Relaxation rate of a birth–death process with pairwise autocatalysis

A count n = 0, 1, 2, … rises by one at rate b(n) = 0.5 + 0.5n + n(n − 1) (inflow + division + pairwise autocatalysis) and falls by one at rate d(n) = 2n(n − 1) + 10n/(n² + 1) (pairwise competition + substrate-inhibited removal). Bound the generator's gap Δ, with no cut-off on n.

Bounds are rounded outwards (lower ones down, upper ones up), and the constant B in Hardy's inequality is rounded up. Percentages come from the printed bounds.

For any observable f, the differences f(n+1) − f(n) decay under a tridiagonal matrix whose row n is −d(n), a(n) = b(n) + d(n+1), −b(n+1). Constants drop out, so its lowest level is Δ. A positive trial vector with successive ratios v(n) gives Chen's Barta-type bound Δ ≥ inf κ(n), κ = a(n) − d(n)/v(n−1) − b(n+1)v(n).
With v = 1, κ = (4n⁵ + 7n⁴ + 10n³ − 15n² − 14n + 18)/[2(n² + 1)(n² + 2n + 2)], and runs 4.5, 0.5, 2.5, 165/34, 7.07, 9.20, …. Its least value is at n = 1, so Δ ≥ 1/2.
With v = 6/5, κ = (4n⁶ + 49n⁵ + 73n⁴ + 139n³ − 173n² − 160n + 258)/[30(n² + 1)(n² + 2n + 2)], and runs 4.3, 19/30, 67/30, 4.45, 6.86, 9.49, …. Its least value is at n = 1, so Δ ≥ 19/30.

From π(n+1)/π(n) = b(n)/d(n+1), the equilibrium π runs 0.895, 0.090, 0.011, 0.0026, …, with median 0. Hardy's inequality gives Δ ≥ 1/(4B), where B is the largest product of a tail's probability and the resistance Σ1/(πb) between it and the median. From the unrounded π, the largest is 0.1046 × 2.234 for n ≥ 1. So Δ ≥ 1/(4 × 0.234) ≥ 1.06.

To force κ ≥ x, take p(n) = b(n+1)v(n) from the pivots p(n) = a(n) − x − b(n)d(n)/p(n−1):
n | b | d | a | p at x = 3.45, rounded down | at 3.47, up
0 | 0.5 | 0 | 5.5 | 2.05 | 2.03
1 | 1 | 5 | 9 | 3.11 | 3.07
2 | 3.5 | 8 | 18.5 | 6.04 | 5.91
3 | 8 | 15 | 584/17 | 11 | 10.6
4 | 14.5 | 448/17 | 1467/26 | 18.2 | 17
5 | 23 | 545/13 | 3131/37 | 28.1 | 24.5
6 | 33.5 | 2280/37 | 118.9 | 41.9 | 31.2
7 | 46 | 85.4 | 2070/13 | 62 | 29.9
8 | 60.5 | 1472/13 | 16859/82 | – | −26.9
As p(7) ≥ b(8), continue with v = 1. Then κ(8 + j) − 3.45 ≥ (40j⁵ + 1601j⁴ + 25594j³ + 203915j² + 807962j + 1270330)/[20(j² + 18j + 82)(j² + 16j + 65)] ≥ 0, so Δ ≥ 3.45. The pivot −26.9 shows that a finite block has a level at or below 3.47, so Δ ≤ 3.47.

The same two tests, with x optimized:
pivots kept | tail v | Δ ≥ | Δ ≤ | width over the best upper bound | seconds
2 | 1 | 2.49 | 4.42 | 56% | 0.1
5 | 1 | 3.374 | 3.57 | 5.7% | 0.1
7 | 1 | 3.446 | 3.485 | 1.1% | 0.1
9 | 1 | 3.4579 | 3.4658 | 0.23% | 0.1
11 | 1 | 3.45995 | 3.4616 | 0.048% | 0.1
14 | 1 | 3.46034 | 3.46050 | 0.0046% | 0.1
16 | 1 | 3.46036 | 3.46041 | 0.0014% | 0.1

So 3.46036 ≤ Δ ≤ 3.46041, a width of 0.0014% of the upper bound. Hardy reaches 31% of that bound, and v = 6/5 reaches 18%. The test function n has ⟨b⟩/Var n ≈ 0.622/0.169, about 1.06 times that bound (uncertified).